He₂³⁺ at a bond length of 8, lowest δu state: bounding the mean of (2z² − x² − y²)/2 from both sides by a moment bootstrap

An electron moves around two fixed nuclei on the z axis: A, of charge 2, at z = −4, and B, of charge 2, at z = 4. Its distances are a from A and b from B. E is the lowest level with angular momentum 2 about the z axis that is odd in z. In atomic units, without the constant Coulomb energy between A and B,
  H = −∇²/2 + V, with V = −2/a − 2/b.
Take it as known from a trial state that E ≤ −0.427592. The trial state's other means are not bounds, however. The task is to bound the mean of (2z² − x² − y²)/2 in the exact state, without a basis set.

Use the prolate spheroidal coordinates λ = (a + b)/8 and μ = (a − b)/8, and let p = λ² − μ², so that λ ≥ 1, −1 ≤ μ ≤ 1 and V = −λ/p. The lowest state is unique and has no nodes beyond those that its symmetry forces, so it is χ times a function of λ and μ that is even in μ, where χ = (x + iy)²z. As ∇²χ = 0, ∇²(χf) = χΔf, where Δf = ∇²f + 2∇χ·∇f/χ. Then
  |∇λ|² = (λ² − 1)/(16p), |∇μ|² = (1 − μ²)/(16p), ∇λ·∇μ = 0, Δλ = λ/(2p) − 1/(8λp), Δμ = 1/(8μp) − μ/(2p).
The quantity to bound is the mean of O = 8 − 8λ² − 8μ² + 24λ²μ². In the trial state, which comes from a large variational calculation, this mean is about 8.5 (computed).

Let ψ be the lowest state, ⟨X⟩ the mean of X with weight |ψ|², and g = ∇ ln(ψ/χ). For any function f, ⟨f(H − E)⟩ = 0, which after integrating by parts reads
  ⟨f|g|²/2 + f(V − E) − Δf/4⟩ = 0.
For any vector field Y, integrating by parts gives
  ⟨Y·g + div Y/2⟩ = 0,
where div includes the weight |χ|², so that div(h∇v) = ∇h·∇v + hΔv. Here Y and ∇f must stay bounded near the charges, have no jumps, and grow at most like a power, so that no boundary term is left. The bootstrap keeps a few of these identities, forgets that they come from a wave function, and allows any probability distribution of the configuration and of g that satisfies them. The bound is the most extreme mean of any allowed distribution. An identity that this distribution already satisfies can't improve it alone. One that it violates may not either, if other distributions tie with it. To prove a bound, add the identities with multipliers, so that f and Y become sums. Completing the square in g gives
  ⟨f(V − E) − Δf/4 + div Y/2 − |Y|²/(2f)⟩ ≤ 0, provided that f ≥ 0.
As f ≥ 0, this stays true with E raised to −0.427592. Call the function in these brackets U. Then if O + U ≥ C everywhere, ⟨O⟩ ≥ C, and if O − U ≤ C everywhere, ⟨O⟩ ≤ C. “Proved” means that this was verified rigorously for all configurations by Bernstein subdivision. Proved bounds are rounded outwards. Limits are for ε → 0⁺, and a vanishing probability can still add to a mean that is large there. The distributions are rounded, so they meet even the kept identities only to within about 3% of their terms.

Each round scans a list of 26 simple identities for single additions, taking each f with its matching Y. It also looks for groups, by adding all the identities up to some degree and, if they gain, dropping the least useful in turn. It sets aside additions that gain too little, are numerically doubtful, or would bring more than 6 new identities or 14 in all. Of the rest it keeps the one with the largest estimate of ln(old gap/new gap)/(n + 1), even if another has a better bound. Here n is the number of identities added, and the gap is to the trial state's mean of O. Any other additions shown are picked afterwards, and only if their bounds are worse and don't nearly tie. The tests on the distributions also come afterwards, and play no part in the choice.

First the lower bound. Start with (1) and (2):
  (1) f = 1: ⟨|g|²⟩/2 − ⟨λ/p⟩ − E = 0.
  (2) Y = ∇λ: ⟨∇λ·g⟩ + ⟨λ/p⟩/4 − ⟨1/(λp)⟩/16 = 0.
No bound is found with these alone, so the search first adds (3) and (4):
  (3) f = λ³: ⟨λ³|g|²⟩/2 + 3⟨λ/p⟩/16 − 15⟨λ³/p⟩/32 − ⟨λ⁴/p⟩ − E⟨λ³⟩ = 0.
  (4) Y = λ³∇λ: ⟨λ³∇λ·g⟩ + 11⟨λ⁴/p⟩/32 − 5⟨λ²/p⟩/32 = 0.
With f = 44λ³ − 44 and Y = (160λ³ − 50)∇λ, ⟨O⟩ ≥ −10.2 is proved.
The allowed distribution with the smallest ⟨O⟩ is about this one (computed), which no wave function has:
  probability 0.78 at λ = 1.83, μ = 0 (in the midplane), with g = −4.12∇λ
  probability 0.22 at λ = 1.16, μ = 1 (on the axis, 0.64 from B), with g = −8.09∇λ

Round 1. Some of the candidate identities, tested on this distribution with E = −0.427592:
  (5) Y = λ²∇λ: ⟨λ²∇λ·g⟩ + 5⟨λ³/p⟩/16 − ⟨λ/p⟩/8 = 0.
    Here the left side is −0.621 + 0.757 − 0.146 ≈ −0.010.
  (6) Y = μ∇μ: ⟨μ∇μ·g⟩ + 3⟨1/p⟩/32 − 9⟨μ²/p⟩/32 = 0.
    Here the left side is 0 + 0.082 − 0.179 ≈ −0.097.
  (7) Y = λ∇λ: ⟨λ∇λ·g⟩ + 9⟨λ²/p⟩/32 − 3⟨1/p⟩/32 = 0.
    Here the left side is −0.387 + 0.460 − 0.082 ≈ −0.009.
  (8) Y = λμ∇μ: ⟨λμ∇μ·g⟩ + 3⟨λ/p⟩/32 − 9⟨λμ²/p⟩/32 = 0.
    Here the left side is 0 + 0.109 − 0.208 ≈ −0.099.
  (9) f = λ: ⟨λ|g|²⟩/2 + ⟨1/(λp)⟩/32 − ⟨λ/p⟩/8 − ⟨λ²/p⟩ − E⟨λ⟩ = 0.
    Here the left side is 1.05 + 0.02 − 0.15 − 1.64 + 0.72 ≈ 0.00.
Adding identities to those kept so far would give (computed):
  (5): no gain (meaning under about 1% of what is left to gain)
  (6): ⟨O⟩ ≥ −0.4
  (7): no gain
  (8): ⟨O⟩ ≥ −8.9
  (7) and (9): ⟨O⟩ ≥ −9.8
Keep (6). With f = 990 + 86.6λ³ and Y = (4000 + 320λ³)∇λ − 1700μ∇μ, ⟨O⟩ ≥ −0.7 is proved.
The allowed distribution with the smallest ⟨O⟩ is about this one (computed), which no wave function has:
  probability 0.492 at λ = 1.83, μ = 0 (in the midplane), with g = −3.92∇λ
  probability 0.43 at λ = 1.57, μ = 0.79 (3.1 from B), with g = −3.95∇λ + ∇μ
  probability 0.078 at λ = 1, μ = 0.63 (between A and B, 1.5 from B), with g = −4.01∇λ + 0.99∇μ
  probability 0.28ε³ at λ = 1/ε + 1, μ = 0 (far away, in the midplane), with g = −3.7∇λ

Round 2. Some of the candidate identities, tested on this distribution with E = −0.427592:
  (10) Y = λ²μ²∇λ: ⟨λ²μ²∇λ·g⟩ + 5⟨λ³μ²/p⟩/16 − ⟨λμ²/p⟩/8 = 0.
    Here the left side is −0.130 + 0.192 − 0.035 ≈ 0.027.
  (7) as above.
    Here the left side is −0.287 + 0.337 − 0.048 ≈ 0.002.
  (9) as above.
    Here the left side is 0.57 + 0.01 − 0.10 − 1.20 + 0.71 ≈ −0.01.
  (11) f = λ²μ²: ⟨λ²μ²|g|²⟩/2 − 3⟨λ²/p⟩/32 + 3⟨μ²/p⟩/32 − ⟨λ³μ²/p⟩ − E⟨λ²μ²⟩ = 0.
    Here the left side is 0.262 − 0.112 + 0.018 − 0.616 + 0.296 ≈ −0.152.
Adding identities to those kept so far would give (computed):
  (7): no gain
  (7) and (9): ⟨O⟩ ≥ 0.1
  (10) and (11): ⟨O⟩ ≥ 4.6
Keep (10) and (11). Leaving one of them out would give, for example (computed):
  (10) alone: ⟨O⟩ ≥ 0.5
  (11) alone: ⟨O⟩ ≥ 2.4
With f = 204.8 + 38λ³ − 98λ²μ² and Y = (800 + 140λ³ − 300λ²μ²)∇λ − 230μ∇μ, ⟨O⟩ ≥ 4.4 is proved.
The allowed distribution with the smallest ⟨O⟩ is about this one (computed), which no wave function has:
  probability 0.894 at λ = 1.72, μ = 0.55 (4.7 from B), with g = −4.01∇λ + 0.41∇μ
  probability 0.095 at λ = 1, μ = 0.71 (between A and B, 1.2 from B), with g = −4.08∇λ + 0.84∇μ
  probability 0.011 at λ = 2.1, μ = 1 (on the axis, 4.4 from B), with g = −6.21∇λ + 1.8∇μ
  probability 0.13ε³ at λ = 1/ε + 1, μ = 0 (far away, in the midplane), with g = −3.68∇λ

Round 3. Some of the candidate identities, tested on this distribution with E = −0.427592:
  (9) as above.
    Here the left side is 0.60 + 0.01 − 0.10 − 1.20 + 0.71 ≈ 0.02.
  (7) as above.
    Here the left side is −0.293 + 0.338 − 0.050 ≈ −0.005.
  (12) f = μ²: ⟨μ²|g|²⟩/2 − 3⟨1/p⟩/32 + 9⟨μ²/p⟩/32 − ⟨λμ²/p⟩ − E⟨μ²⟩ = 0.
    Here the left side is 0.115 − 0.050 + 0.057 − 0.278 + 0.141 ≈ −0.015.
  (13) Y = μ²∇λ: ⟨μ²∇λ·g⟩ + ⟨λμ²/p⟩/4 − ⟨μ²/(λp)⟩/16 = 0.
    Here the left side is −0.0542 + 0.0696 − 0.0098 ≈ 0.0056.
  (5) as above.
    Here the left side is −0.508 + 0.604 − 0.097 ≈ −0.001.
Adding identities to those kept so far would give (computed):
  (7) and (9): ⟨O⟩ ≥ 5.4
  (7): ⟨O⟩ ≥ 4.8
  (5), (7), (12) and (13): ⟨O⟩ ≥ 7.1
Keep (5), (7), (12) and (13). Leaving one of them out would give, for example (computed):
  (7), (12) and (13) alone: ⟨O⟩ ≥ 5.7
  (5), (7) and (12) alone: ⟨O⟩ ≥ 6.0
With f = 1085.5 + 180μ² + 23.3λ³ − 90λ²μ² and Y = (5150 − 1700λ + 800λ² + 900μ² − 47λ³ − 250λ²μ²)∇λ − 1400μ∇μ, ⟨O⟩ ≥ 7.07 is proved.
The allowed distribution with the smallest ⟨O⟩ is left out, because once rounded it would make an addition that gains look useless.

Round 4. Some of the candidate identities:
  (14) Y = λμ³∇μ: ⟨λμ³∇μ·g⟩ + 5⟨λμ²/p⟩/32 − 11⟨λμ⁴/p⟩/32 = 0.
  (15) f = λ²: ⟨λ²|g|²⟩/2 + 3⟨1/p⟩/32 − 9⟨λ²/p⟩/32 − ⟨λ³/p⟩ − E⟨λ²⟩ = 0.
Adding identities to those kept so far would give (computed):
  (14): ⟨O⟩ ≥ 7.74
  (9): ⟨O⟩ ≥ 7.15
  (15): no gain
  (8): ⟨O⟩ ≥ 7.32
Keep (14). With f = 981.9 + 40μ² + 27.14λ³ − 168λ²μ² and Y = (4700 − 1500λ + 700λ² + 100μ² − 15λ³ − 540λ²μ²)∇λ + (300λμ³ − 1560μ)∇μ, ⟨O⟩ ≥ 7.71 is proved.

Now the upper bound. Start with (1) and (2).
No bound is found with these alone, so the search first adds (10) and (11).
With f = 30 + 72λ²μ² and Y = (400 + 150λ²μ²)∇λ, ⟨O⟩ ≤ 71 is proved.
The allowed distribution with the largest ⟨O⟩ is about this one (computed), which no wave function has:
  probability 0.898 at λ = 2.22, μ = 1 (on the axis, 4.9 from B), with g = −2.96∇λ
  probability 0.073 at λ = 2, μ = 0 (in the midplane), with g = −13.3∇λ
  probability 0.029 at λ = 1.03, μ = 1 (on the axis, 0.12 from B), with g = −5.26∇λ

Round 1. Some of the candidate identities, tested on this distribution with E = −0.427592:
  (8) as above.
    Here the left side is 0 + 0.097 − 0.281 ≈ −0.184.
  (9) as above.
    Here the left side is 1.18 + 0.02 − 0.13 − 1.70 + 0.93 ≈ 0.30.
  (7) as above.
    Here the left side is −0.470 + 0.479 − 0.068 ≈ −0.059.
  (6) as above.
    Here the left side is 0 + 0.068 − 0.198 ≈ −0.130.
Adding identities to those kept so far would give (computed):
  (8): ⟨O⟩ ≤ 13
  (7) and (9): ⟨O⟩ ≤ 66
  (6): ⟨O⟩ ≤ 16
Keep (8). With f = 302 + 76λ²μ² and Y = (1260 + 160λ²μ²)∇λ − 600λμ∇μ, ⟨O⟩ ≤ 13.6 is proved.
The allowed distribution with the largest ⟨O⟩ is about this one (computed), which no wave function has:
  probability 0.86 at λ = 1.62, μ = 0.5 (4.5 from B), with g = −3.88∇λ + 1.38∇μ
  probability 0.14 at λ = 2.38, μ = 1 (on the axis, 5.5 from B), with g = −2.96∇λ + 1.95∇μ
  probability 0.2ε at λ = 1 + ε, μ = 1 (at B), with g = −3.76∇λ + 1.59∇μ

Round 2. Some of the candidate identities, tested on this distribution with E = −0.427592:
  (14) as above.
    Here the left side is 0.0047 + 0.0497 − 0.0715 ≈ −0.0171.
  (9) as above.
    Here the left side is 0.57 + 0.01 − 0.09 − 1.22 + 0.74 ≈ 0.01.
  (7) as above.
    Here the left side is −0.293 + 0.343 − 0.046 ≈ 0.004.
  (16) f = λμ²: ⟨λμ²|g|²⟩/2 − 3⟨λ/p⟩/32 + ⟨μ²/(λp)⟩/32 + 5⟨λμ²/p⟩/32 − ⟨λ²μ²/p⟩ − E⟨λμ²⟩ = 0.
    Here the left side is 0.210 − 0.071 + 0.005 + 0.050 − 0.508 + 0.291 ≈ −0.023.
  (17) Y = λμ²∇λ: ⟨λμ²∇λ·g⟩ + 9⟨λ²μ²/p⟩/32 − 3⟨μ²/p⟩/32 = 0.
    Here the left side is −0.119 + 0.143 − 0.021 ≈ 0.003.
  (15) as above.
    Here the left side is 0.99 + 0.05 − 0.34 − 2.04 + 1.30 ≈ −0.04.
  (5) as above.
    Here the left side is −0.521 + 0.639 − 0.095 ≈ 0.023.
  (13) as above.
    Here the left side is −0.0616 + 0.0795 − 0.0105 ≈ 0.0074.
Adding identities to those kept so far would give (computed):
  (14): ⟨O⟩ ≤ 11.8
  (7) and (9): ⟨O⟩ ≤ 12.0
  (16) and (17): ⟨O⟩ ≤ 12.5
  (5) and (15): ⟨O⟩ ≤ 12.0
  (13): ⟨O⟩ ≤ 12.5
Keep (14). With f = 201.5 + 156λ²μ² and Y = (900 + 490λ²μ²)∇λ + (−340λμ − 200λμ³)∇μ, ⟨O⟩ ≤ 11.9 is proved.
The allowed distribution with the largest ⟨O⟩ is about this one (computed), which no wave function has:
  probability 0.785 at λ = 1.56, μ = 0.61 (3.8 from B), with g = −3.92∇λ + 1.2∇μ
  probability 0.11 at λ = 1.74, μ = 0 (in the midplane), with g = −4.47∇λ
  probability 0.083 at λ = 2.37, μ = 1 (on the axis, 5.5 from B), with g = −3.39∇λ + 1.19∇μ
  probability 0.022 at λ = 1, μ = 0.85 (between A and B, 0.60 from B), with g = −3.99∇λ + 1.31∇μ

Round 3. Some of the candidate identities, tested on this distribution with E = −0.427592:
  (6) as above.
    Here the left side is 0.0125 + 0.0482 − 0.0610 ≈ −0.0003.
  (13) as above.
    Here the left side is −0.0674 + 0.0802 − 0.0097 ≈ 0.0031.
  (9) as above.
    Here the left side is 0.58 + 0.01 − 0.10 − 1.22 + 0.70 ≈ −0.03.
  (7) as above.
    Here the left side is −0.286 + 0.342 − 0.048 ≈ 0.008.
  (12) as above.
    Here the left side is 0.132 − 0.048 + 0.061 − 0.321 + 0.167 ≈ −0.009.
  (15) as above.
    Here the left side is 0.97 + 0.05 − 0.34 − 1.96 + 1.17 ≈ −0.11.
  (5) as above.
    Here the left side is −0.487 + 0.611 − 0.097 ≈ 0.027.
Adding identities to those kept so far would give (computed):
  (6): ⟨O⟩ ≤ 11.6
  (13): ⟨O⟩ ≤ 11.7
  (7) and (9): ⟨O⟩ ≤ 11.6
  (5), (12), (13) and (15): ⟨O⟩ ≤ 10.7
  (12) and (13): ⟨O⟩ ≤ 11.5
Keep (5), (12), (13) and (15). Leaving one of them out would give, for example (computed):
  (12), (13) and (15) alone: ⟨O⟩ ≤ 11.5
  (5), (12) and (15) alone: ⟨O⟩ ≤ 11.2
With f = 260.5 + 11.8λ² + 200μ² + 148.4λ²μ² and Y = (1060 + 70λ² + 900μ² + 420λ²μ²)∇λ + (−340λμ − 340λμ³)∇μ, ⟨O⟩ ≤ 10.8 is proved.
The allowed distribution with the largest ⟨O⟩ is about this one (computed), which no wave function has:
  probability 0.88 at λ = 1.59, μ = 0.57 (4.1 from B), with g = −3.93∇λ + 0.86∇μ
  probability 0.085 at λ = 2.25, μ = 1 (on the axis, 5.0 from B), with g = −3.49∇λ + 1.2∇μ
  probability 0.014 at λ = 1, μ = 0.88 (between A and B, 0.48 from B), with g = −3.97∇λ + 0.98∇μ
  probability 0.013 at λ = 1.5, μ = 0 (in the midplane), with g = −4.24∇λ
  probability 0.008 at λ = 1, μ = 0 (between A and B, in the midplane), with g = −4.15∇λ
  probability 0.091ε² at λ = 1/ε + 1, μ = 0 (far away, in the midplane), with g = −5.93∇λ

Round 4. Some of the candidate identities, tested on this distribution with E = −0.427592:
  (9) as above.
    Here the left side is 0.56 + 0.01 − 0.10 − 1.20 + 0.70 ≈ −0.03.
  (16) as above.
    Here the left side is 0.229 − 0.071 + 0.004 + 0.047 − 0.482 + 0.281 ≈ 0.008.
  (17) as above.
    Here the left side is −0.119 + 0.136 − 0.019 ≈ −0.002.
  (3) as above.
    Here the left side tends to +∞.
  (6) as above.
    Here the left side is 0.0090 + 0.0465 − 0.0559 ≈ −0.0004.
  (7) as above.
    Here the left side is −0.283 + 0.337 − 0.047 ≈ 0.007.
Adding identities to those kept so far would give (computed):
  (16) and (17): ⟨O⟩ ≤ 10.56
  (6): ⟨O⟩ ≤ 10.66
  (7) and (9): ⟨O⟩ ≤ 10.55
  (3) and (9): ⟨O⟩ ≤ 9.42
  (7): ⟨O⟩ ≤ 10.57
Keep (3) and (9). Leaving one of them out would give, for example (computed):
  (9) alone: ⟨O⟩ ≤ 10.57
  (3) alone: ⟨O⟩ ≤ 10.48
With f = 414 + 380λ − 230λ² + 130μ² + 30λ³ + 157λ²μ² and Y = (2389 − 130λ² + 1000μ² + 410λ²μ²)∇λ + (−666λμ − 240λμ³)∇μ, ⟨O⟩ ≤ 9.47 is proved.

Together, 7.71 ≤ ⟨O⟩ ≤ 9.47.